Heat-bath dynamics of the Blume–Emery–Griffiths chain

Each site of an infinite chain has a spin +, 0 or −. A configuration's weight has a factor 1/4 for each bond +− or −+. At rate 1 each site is redrawn given all the others. Bound the generator's gap Δ in equilibrium.

All bounds are rounded outwards (lower ones down, upper ones up). The percentage width comes from the printed bounds, as does the percentage after “at least”, which is rounded down.

Minus the generator is H = Σhᵢ, with projectors hᵢ = 1 − (conditional average over site i). In each context, with a dot for that site, the odds of +:0:− are
16:16:1 in +·+
4:4:1 in +·0 0·+
1:4:1 in +·− −·+
1:1:1 in 0·0
1:4:4 in 0·− −·0
1:16:16 in −·−

Path coupling gives Δ ≥ κ if a one-site difference between two copies always heals faster, by κ, than it spreads. The difference heals at rate 1, and spreads at the total variation by which it shifts a neighbour's law. When the site beyond is +, 0, −, that is:
difference | either side | worst total
+/0 | 8/99, 2/9, 5/18 | 5/9
+/− | 7/22, 1/3, 7/22 | 2/3
0/− | 5/18, 2/9, 8/99 | 5/9
So κ = 1 − 2/3 = 1/3.

On 2 free sites (in parentheses) between fixed ones, the slowest blocks of H are
+(++,+0,+−,0+,00,0−,−+,−0,−−)− (and 1 more with this spectrum): [[267,−132,−33,−96,0,0,−6,0,0], [−33,176,−33,0,−88,0,0,−22,0], [−33,−132,330,0,0,−132,0,0,−33], [−96,0,0,278,−88,−88,−6,0,0], [0,−88,0,−22,220,−88,0,−22,0], [0,0,−33,−22,−88,176,0,0,−33], [−96,0,0,−96,0,0,384,−96,−96], [0,−88,0,0,−88,0,−6,278,−96], [0,0,−33,0,0,−132,−6,−96,267]]/198, characteristic polynomial x(x − 2)⁴(198x² − 325x + 131)(198x² − 467x + 273), eigenvalues 0, 0.711, 0.930, 1.07, 1.29, …
0(++,+0,+−,0+,00,0−,−+,−0,−−)0: [[10,−4,−1,−4,0,0,−1,0,0], [−4,11,−1,0,−3,0,0,−3,0], [−4,−4,16,0,0,−4,0,0,−4], [−4,0,0,11,−3,−3,−1,0,0], [0,−3,0,−3,12,−3,0,−3,0], [0,0,−1,−3,−3,11,0,0,−4], [−4,0,0,−4,0,0,16,−4,−4], [0,−3,0,0,−3,0,−1,11,−4], [0,0,−1,0,0,−4,−1,−4,10]]/9, eigenvalues 0, 2/3, 8/9, 10/9, 4/3, …

A short certificate, checked exactly, is M = {h₁,h₂} + ΣᵢΣ_P aᵢ(P) Pᵢ ≥ 0, where h = ΣP, with one projector P for each context:
context | a₁, a₂ | 1 − Σa
+·+, +·0, +·−, 0·0, −·+, −·− | 0.3, 0.34 | 0.36
0·+, 0·− | 0.35, 0.29 | 0.36
−·0 | 0.28, 0.36 | 0.36
The anticommutators have total weight 1 at distance 1, as in H², and farther terms commute and have products ≥ 0. So the translates of M add up to at most H² − 0.36H, and Δ ≥ 0.36.

The transfer matrix on +, 0, − is [[4,4,1], [4,4,4], [1,4,4]]/4. From (4x − 3)(4x² − 9x − 3) = 0 its top eigenvalue is (9 + √129)/8, with eigenvector (1, 1.295, 1). Unrounded, these give P(++) = 0.1069, P(+0) = 0.1384, P(+−) = 0.0267, P(0+) = 0.1384, P(00) = 0.1792, P(0−) = 0.1384, P(−+) = 0.0267, P(−0) = 0.1384, P(−−) = 0.1069.

Upper bounds. A test function Σₓe^(ikx)uₓ gives Δ ≤ f/S, its Dirichlet form over its variance, per site. Below, [w] is 1 where the string w occurs and 0 elsewhere. For u = spin at k = 0, f sums probability × rate × |change|² over one direction of each move that contributes: +(0→+)+ 0.0420 × 16/33 × 1; +(0→+)0 0.0544 × 4/9 × 1; +(0→+)− 0.0420 × 1/6 × 1; +(−→+)+ 0.00263 × 16/33 × 4; +(−→+)0 0.0136 × 4/9 × 4; +(−→+)− 0.0105 × 1/6 × 4; +(−→0)+ 0.00263 × 16/33 × 1; +(−→0)0 0.0136 × 4/9 × 1; +(−→0)− 0.0105 × 2/3 × 1; 0(0→+)+ 0.0544 × 4/9 × 1; 0(0→+)0 0.0704 × 1/3 × 1; 0(0→+)− 0.0544 × 1/9 × 1; 0(−→+)+ 0.0136 × 4/9 × 4; 0(−→+)0 0.0704 × 1/3 × 4; 0(−→+)− 0.0544 × 1/9 × 4; 0(−→0)+ 0.0136 × 4/9 × 1; 0(−→0)0 0.0704 × 1/3 × 1; 0(−→0)− 0.0544 × 4/9 × 1; −(0→+)+ 0.0420 × 1/6 × 1; −(0→+)0 0.0544 × 1/9 × 1; −(0→+)− 0.0420 × 1/33 × 1; −(−→+)+ 0.0105 × 1/6 × 4; −(−→+)0 0.0544 × 1/9 × 4; −(−→+)− 0.0420 × 1/33 × 4; −(−→0)+ 0.0105 × 2/3 × 1; −(−→0)0 0.0544 × 4/9 × 1; −(−→0)− 0.0420 × 16/33 × 1. S is the Fourier sum of the covariances at all distances, and both come from unrounded values. The best few distinct bounds from each length of string, with k the best multiple of π/2 or π/3 for each u:
u | mean | covariance at distance 0, 1, … | k | S | f | Δ ≤
spin | 0 | 0.544, 0.160, 0.0473 | 0 | 0.999 | 0.454 | 0.455
[+] | 0.272 | 0.198, 0.0329, 0.0126 | 0 | 0.2988 | 0.1732 | 0.580
[0] | 0.456 | 0.248, −0.0287, 0.00333 | π | 0.313 | 0.239 | 0.764
[+] − [0] | −0.184 | 0.694, −0.0246, 0.0193 | π | 0.778 | 0.651 | 0.837
[++] | 0.107 | 0.0955, 0.0306, 0.00508 | 0 | 0.1722 | 0.1645 | 0.956
[+0] | 0.138 | 0.119, −0.0192, 0.00222 | π | 0.1626 | 0.2034 | 1.26
[+++] | 0.0420 | 0.0402, 0.0147, 0.00472 | 0 | 0.0816 | 0.110 | 1.35
[0+0] | 0.0704 | 0.0655, −0.00496, 0.00592 | π | 0.08875 | 0.1252 | 1.42
Optimizing u on 2, 3, 4, 5 sites (6, 18, 54, 162 parameters, 0.1 s) gives Δ ≤ 0.4544, 0.45222, 0.45219, 0.45219 at k = 0.

Lower bounds. Let εₘ be the least nonzero level of m consecutive terms with the worst fixed boundary. Terms more than 1 apart commute, so their products are ≥ 0, and ‖h‖ ≤ 1. Squaring the block and adding its translates, as Knabe did, then gives Δ ≥ (mεₘ − 1)/(m − 1). Gosset and Mozgunov's weights j(m + 1 − j) on the terms give (35/32)(ε₅ − 1/7) at m = 5. More flexibly, a semidefinite program makes Σᵢⱼhᵢhⱼ/(m − |i − j|) − γΣhᵢ/m + Y⊗1 − 1⊗Y ≥ 0 on the block, where Y acts on the excited states of m − 1 terms, within each class of strings that they connect. Over all translates Y cancels and only distant products are missing, so H² ≥ γH and Δ ≥ γ.
m | largest matrix | εₘ ≥ | that boundary | Knabe | Gosset–Mozgunov | unknowns in Y | γ | seconds
2 | 9 | 2/3 | 0…0 | 1/3 | 1/3 | 27 | 0.403 | 0.03
3 | 27 | 0.5758 | 0…0 | 0.3637 | 0.383 | 324 | 0.4487 | 0.09
4 | 81 | 0.5340 | 0…0 | 0.378 | 0.397 | 3159 | 0.45186 | 7
5 | 243 | 0.5108 | 0…0 | 0.3885 | 0.402 | – | not run | 0.2

What mattered at m = 3. Each version of that inequality is limited by a worst block state (uncertified), whose products at distance 0, 1, … add up to about the best γ, in units of its energy. With Y = 0 it has 25, 50, 25% of its energy on successive terms, whereas Y forces equal shares.
version | % of its energy in the leading contexts | products by distance | γ
Y = 0 | 0·0: 40.9, +·0: 11.4, 0·+: 11.4, 0·−: 11.4, the rest: 24.9 | 1.000, −0.637, 0.004 | 0.367
no products beyond distance 1 | 0·0: 32.1, +·0: 11.7, 0·+: 11.7, 0·−: 11.7, the rest: 32.8 | 1.000, −0.578 | 0.422
full | 0·0: 31, +·0: 12, 0·+: 12, 0·−: 12, the rest: 33 | 1.000, −0.555, 0.003 | 0.4487

So 0.45186 ≤ Δ ≤ 0.45219, a width of 0.073% of the upper bound. The level ε₅ exceeds Δ by at least 12%.